Building a superpotential for a sum of two powers, one function at a time

In the continuum in three dimensions, H = −∇² + V(r) (ħ = 1, mass ½), with V(r) = r^(5/2) + 15r. Bound the lowest level E with ℓ = 3 and with ℓ = 6 by factorizing H. Errors are relative to the kinetic energy.

Bounds are rounded outwards (lower ones down, upper ones up). Errors come from the printed numbers, unless stated otherwise.

For ℓ = 3 and any φ(r), let A = d/dr − 4/r + φ. On reduced radial functions H = A†A + L, where L = V + φ′ + 8φ/r − φ², so E ≥ inf L (Barta), as A†A ≥ 0. If the solution of Au = 0 has a finite norm and energy, it gives the upper bound ⟨L⟩. Maximizing inf L is a convex problem. Of 34 candidate terms, each step adds the one that does best and can be rounded and proved in interval arithmetic, with near ties going to the shorter formula. A few of the others, picked by rank, are compared with it, using unrounded and uncertified optima. The tables give each step's bounds, L at a few radii, and the time to round and prove the lower bound. Errors are measured from the middle of the node count's interval.

1. Alone, r e^(−0.2r) leaves an error of 4.3%. Using √r instead would make it 1.7 times as large, and using r/(4 + r²) instead would make it 2.1 times as large. With φ = 3.6r e^(−0.2r), L = 15r + r^(5/2) + 32.4e^(−0.2r) − 0.72r e^(−0.2r) − 12.96r²e^(−0.4r) ≥ 32.4, tightest at r ≈ 0 and 1.6.
2. Adding r/√(4 + r²) removes 93% of the error. That gain would be 64% as large with r e^(−25r²), 62% with r/(0.04 + r²) and 32% with r. With φ = 10r e^(−0.2r) − 11.976r/√(4 + r²), L = 15r + r^(5/2) + 90e^(−0.2r) − 2r e^(−0.2r) − 107.784/√(4 + r²) − 100r²e^(−0.4r) + 239.52r²e^(−0.2r)/√(4 + r²) − 143.424576r²/(4 + r²) + 11.976r²/(4 + r²)^(3/2) ≥ 32.886, tightest at r ≈ 1.1 and 1.8.
3. Adding r removes 63% of the error. That gain would be 96% as large with r e^(−0.25r²), under 1% with √(5 + r) and under 1% with a constant. With φ = 7r e^(−0.2r) − 7.3r/√(4 + r²) + 0.346r, L = 3.114 + 15r − 0.119716r² + r^(5/2) + 63e^(−0.2r) − 1.4r e^(−0.2r) − 4.844r²e^(−0.2r) − 65.7/√(4 + r²) + 5.0516r²/√(4 + r²) − 49r²e^(−0.4r) + 102.2r²e^(−0.2r)/√(4 + r²) − 53.29r²/(4 + r²) + 7.3r²/(4 + r²)^(3/2) ≥ 32.908, tightest at r ≈ 0.97 and 1.6.
4. Adding r e^(−r) removes 55% of the error. That gain would be 87% as large with r e^(−0.04r²). With φ = 3.3r e^(−0.2r) − 3.25r/√(4 + r²) + 1.323r + 0.6614r e^(−r), φ′ = 0.66(5 − r)e^(−0.2r) − 13/(4 + r²)^(3/2) + 1.323 + 0.6614(1 − r)e^(−r) and L ≥ 32.9152, tightest at r ≈ 1.1 and 1.7.
5. Adding r^(5/4) removes 98% of the error. That gain would be 99.6% as large with r/√(0.04 + r²). With φ = −0.1r e^(−0.2r) + 0.17r/√(4 + r²) + 3.414r + 0.72307r e^(−r) − 0.86196r^(5/4), φ′ = 0.02(r − 5)e^(−0.2r) + 0.68/(4 + r²)^(3/2) + 3.414 + 0.72307(1 − r)e^(−r) − 1.07745r^(1/4) and L ≥ 32.92091, tightest at r ≈ 0.74 and 1.2.

A validated node count gives 32.9210372 < E < 32.9210373, with a kinetic energy near 12.0.
step | lower | error | upper | error | L(0.6) | L(0.94) | L(1.2) | L(1.6) | L(2) | time
1 | 32.4 | 4.3% | u ∉ L² | – | 33.96 | 33.38 | 32.84 | 32.43 | 33.12 | 10 ms
2 | 32.886 | 0.29% | u ∉ L² | – | 33.356 | 32.919 | 32.888 | 32.895 | 32.929 | 40 ms
3 | 32.908 | 0.11% | 32.92121 | 0.0014% | 32.981 | 32.909 | 32.914 | 32.908 | 33.033 | 70 ms
4 | 32.9152 | 0.049% | 32.921050 | 0.00011% | 32.9827 | 32.9195 | 32.9159 | 32.9160 | 32.9344 | 0.1 s
5 | 32.92091 | 0.0011% | u ∉ L² | – | 32.92163 | 32.92101 | 32.92092 | 32.92099 | 32.92134 | 0.2 s

Refitting without one term multiplies the final unrounded error by 1.1 (r e^(−0.2r)), 1.3 (r/√(4 + r²)), 120 (r), 77 (r e^(−r)) and 48 (r^(5/4)). At step 5 the dual optimum (uncertified), the lowest-energy distribution that these terms can't rule out, puts probabilities 0.164, 0.659 and 0.177 at r ≈ 0.751, 1.24 and 1.82. Its ⟨r⟩ ≈ 1.26 and ⟨V⟩ ≈ 20.9 compare with the true 1.26 and 20.9.

For ℓ = 6, L = V + φ′ + 14φ/r − φ².

1. Alone, r e^(−0.2r) leaves an error of 2.7%. Using r/√(4 + r²) instead would make it 1.4 times as large, and using √r instead would make it 1.8 times as large. With φ = 3.4r e^(−0.2r), L = 15r + r^(5/2) + 51e^(−0.2r) − 0.68r e^(−0.2r) − 11.56r²e^(−0.4r) ≥ 47.81, tightest at r ≈ 1.7.
2. Adding r/√(4 + r²) removes 92% of the error. That gain would be 83% as large with r e^(−0.25r²). With φ = 11.4r e^(−0.2r) − 14.88r/√(4 + r²), L = 15r + r^(5/2) + 171e^(−0.2r) − 2.28r e^(−0.2r) − 223.2/√(4 + r²) − 129.96r²e^(−0.4r) + 339.264r²e^(−0.2r)/√(4 + r²) − 221.4144r²/(4 + r²) + 14.88r²/(4 + r²)^(3/2) ≥ 48.266, tightest at r ≈ 1.3 and 2.0.
3. Adding r removes 19% of the error. That gain would be 57% as large with r^(5/4). With φ = 8r e^(−0.2r) − 9.74r/√(4 + r²) + 0.4614r, L = 6.921 + 15r − 0.21288996r² + r^(5/2) + 120e^(−0.2r) − 1.6r e^(−0.2r) − 7.3824r²e^(−0.2r) − 146.1/√(4 + r²) + 8.988072r²/√(4 + r²) − 64r²e^(−0.4r) + 155.84r²e^(−0.2r)/√(4 + r²) − 94.8676r²/(4 + r²) + 9.74r²/(4 + r²)^(3/2) ≥ 48.273, tightest at r ≈ 1.3 and 2.0.

A validated node count gives 48.303741 < E < 48.303742, with a kinetic energy near 18.2.
step | lower | error | upper | error | L(1) | L(1.4) | L(1.7) | L(2.1) | L(3) | time
1 | 47.81 | 2.7% | u ∉ L² | – | 49.45 | 48.20 | 47.82 | 48.45 | 56.12 | 20 ms
2 | 48.266 | 0.21% | u ∉ L² | – | 48.472 | 48.269 | 48.286 | 48.277 | 50.82 | 50 ms
3 | 48.273 | 0.17% | 48.30461 | 0.0048% | 48.341 | 48.281 | 48.287 | 48.287 | 50.46 | 70 ms

At step 3 the dual optimum (uncertified), the lowest-energy distribution that these terms can't rule out, puts probabilities 0.31 and 0.69 at r ≈ 1.22 and 1.96. Its ⟨r⟩ ≈ 1.73 and ⟨V⟩ ≈ 30.2 compare with the true 1.73 and 30.1.

These factorizations alone put the excitation energy between 15.351 and 15.384.